Cutting the cation of porphine into fragments: lower bounds in the Hubbard model

The neutral parent is C₂₀H₁₄N₄, with the SMILES C1=Cc2cc3ccc(cc4nc(cc5ccc(cc1n2)[nH]5)C=C4)[nH]3. Its 24 heavy atoms, numbered in that order, have one π orbital each, and the 28 bonds are 1–2–…–20, 22–23, 1–19, 3–20, 5–24, 8–24, 10–23, 12–22, 14–21 and 17–21. The Hamiltonian is H = −t Σ hᵢⱼ + Σ εᵢnᵢ + U Σ nᵢ↑nᵢ↓, where hᵢⱼ = Σσ (c†ᵢσ cⱼσ + h.c.) hops along a bond. Here t = 1 and U = 3, so energies are in units of t. The site energy εᵢ is −0.5 on nitrogens 11 and 20, −3 on nitrogens 21 and 24, and 0 elsewhere.

We bound E₀, the lowest energy of this finite lattice model with 25 π electrons, using interacting pieces of at most five atoms.

Bounds are rounded outwards (lower ones down, upper ones up), unless marked “about”. Gaps and percentages come from the printed numbers.

From above, the best determinant found gives −22.934 and a matrix-product state of bond dimension 300 gives E₀ ≤ −25.655, with a hopping energy of −28.2. For a lower bound, put xᵢ = nᵢ − 1 and qᵢ = xᵢ²/2. Since Σxᵢ = 1, the on-site terms equal 3Σqᵢ − 0.5x₁₁ − 0.5x₂₀ − 3x₂₁ − 3x₂₄ − 5.5, and any multiple μ(Σxᵢ − 1) can be subtracted. If H is cut into pieces, E₀ is at least the sum of their lowest eigenvalues, each taken over all electron numbers N and spins S (Anderson's bound).

Start with the bonds. Each term is shared equally among those of the 28 pieces that contain it. Here μ = 1.2, which leaves a constant of −4.3. Like pieces share a row.

piece | how many | N, S | energy ≥
−h₁₂ + 1.5(q₁ + q₂) − 0.6(x₁ + x₂) | 4 | 2, 0 | −1.387
−h₁,₁₉ + 1.5q₁ + q₁₉ − 0.6x₁ − 0.4x₁₉ | 16 | 2, 0 | −1.476
−h₃,₂₀ + q₃ + 1.5q₂₀ − 0.4x₃ − 0.85x₂₀ | 4 | 2, 0 | −1.497
−h₅,₂₄ + q₅ + 1.5q₂₄ − 0.4x₅ − 2.1x₂₄ | 4 | 3, 1/2 | −1.861

So E₀ ≥ −4.3 − 4×1.387 − 16×1.476 − 4×1.497 − 4×1.861 = −46.896. The pieces' ground states disagree: ⟨q₅⟩ is 0.103 in {5, 24} but 0.177 in {5, 6} (the symmetry-averaged trial state has 0.173). Moving a little of a term to the piece where it contributes the higher energy raises the sum.

The next table tunes the shares, then adds a free-electron piece that spans the whole graph (its minimum is −Σ|one-electron levels|), and then lets overlapping pieces trade terms Sᵢ·Sⱼ, xᵢxⱼ and longer hops that cancel in the sum. Each entry has its own tuned μ. A linking piece is a bond that those rings miss, with its neighbours if that makes at most six.

pieces | how many | atoms in each | equal | tuned | free piece | trades | gap/hopping energy | seconds
bonds | 28 | 2 | −46.85 | −46.52 | −35.10 | −35.10 | 33% | 1.4
stars (an atom and its neighbours) | 24 | 3–4 | −32.41 | −29.64 | −29.50 | −29.22 | 13% | 2.4
connected triples | 40 | 3 | −34.64 | −32.65 | −31.34 | −30.91 | 19% | 4.6
pentagons with linking pieces | 12 | 5 | −30.51 | −28.13 | −28.13 | −27.49 | 6.5% | 4.7
connected sets of four | 60 | 4 | −33.81 | −29.42 | −29.34 | −28.24 | 9.2% | 13
bonds with all their neighbours | 28 | 4–5 | −31.67 | −28.64 | −28.64 | −27.23 | 5.6% | 12

For the bonds with all their neighbours, the three steps remove 50%, 0% and 23% of the equal shares' gap. Without the free piece, the tuned bonds do worse than simply dropping U, which gives about −43.02.

Here is a whole certificate on the pentagons with linking pieces, with the shares from the column “tuned” rounded. Here μ = −0.45, which leaves a constant of −5.95. Copies are images under the symmetries of H. A piece's slack is its mean in the symmetry-averaged trial state less its bound.

piece | copies | N, S | energy ≥ | slack
−h₁₂ − 0.65(h₁,₁₉ + h₂₃) − 0.5(h₃,₂₀ + h₁₉,₂₀) + 3(q₁ + q₂) + 0.3(q₃ + q₁₉) + 2.3q₂₀ + 0.45(x₁ + x₂) + 0.2(x₃ + x₁₉) + 0.05x₂₀ | 2 | 5, 1/2 | −2.303 | 0.181
−0.35h₁,₁₉ − 0.15h₁₇,₁₈ − 0.7h₁₈,₁₉ − 0.5h₁₉,₂₀ + 1.1q₁₈ + 2.4q₁₉ + 0.35q₂₀ + 0.05x₁₇ + 0.2(x₁₈ + x₁₉) − 0.05x₂₀ | 4 | 5, 1/2 | −1.300 | 0.198
−0.3h₃₄ − 0.85h₄₅ − 0.45h₅₆ − 0.55h₅,₂₄ + 0.3q₃ + 1.9q₄ + 2.2q₅ + 0.4q₆ + 0.8q₂₄ + 0.05x₃ + 0.25x₄ + 0.2x₅ + 0.1x₆ − 0.6x₂₄ | 4 | 6, 0 | −1.742 | 0.249
−0.55(h₅₆ + h₇₈) − 0.45(h₅,₂₄ + h₈,₂₄) − h₆₇ + 0.8(q₅ + q₈) + 2.6(q₆ + q₇) + 1.4q₂₄ + 0.2(x₅ + x₈) + 0.35(x₆ + x₇) − 1.35x₂₄ | 2 | 6, 0 | −2.727 | 0.186

So E₀ ≥ −5.95 − 2×2.303 − 4×1.300 − 4×1.742 − 2×2.727 = −28.178. The slacks of all copies add up to 2.522, which is this certificate's gap up to rounding, and 39% of that lies in the piece on {3, 4, 5, 6, 24} and its images. The best entry in the table of all the cuts gives −27.23 ≤ E₀ ≤ −25.655.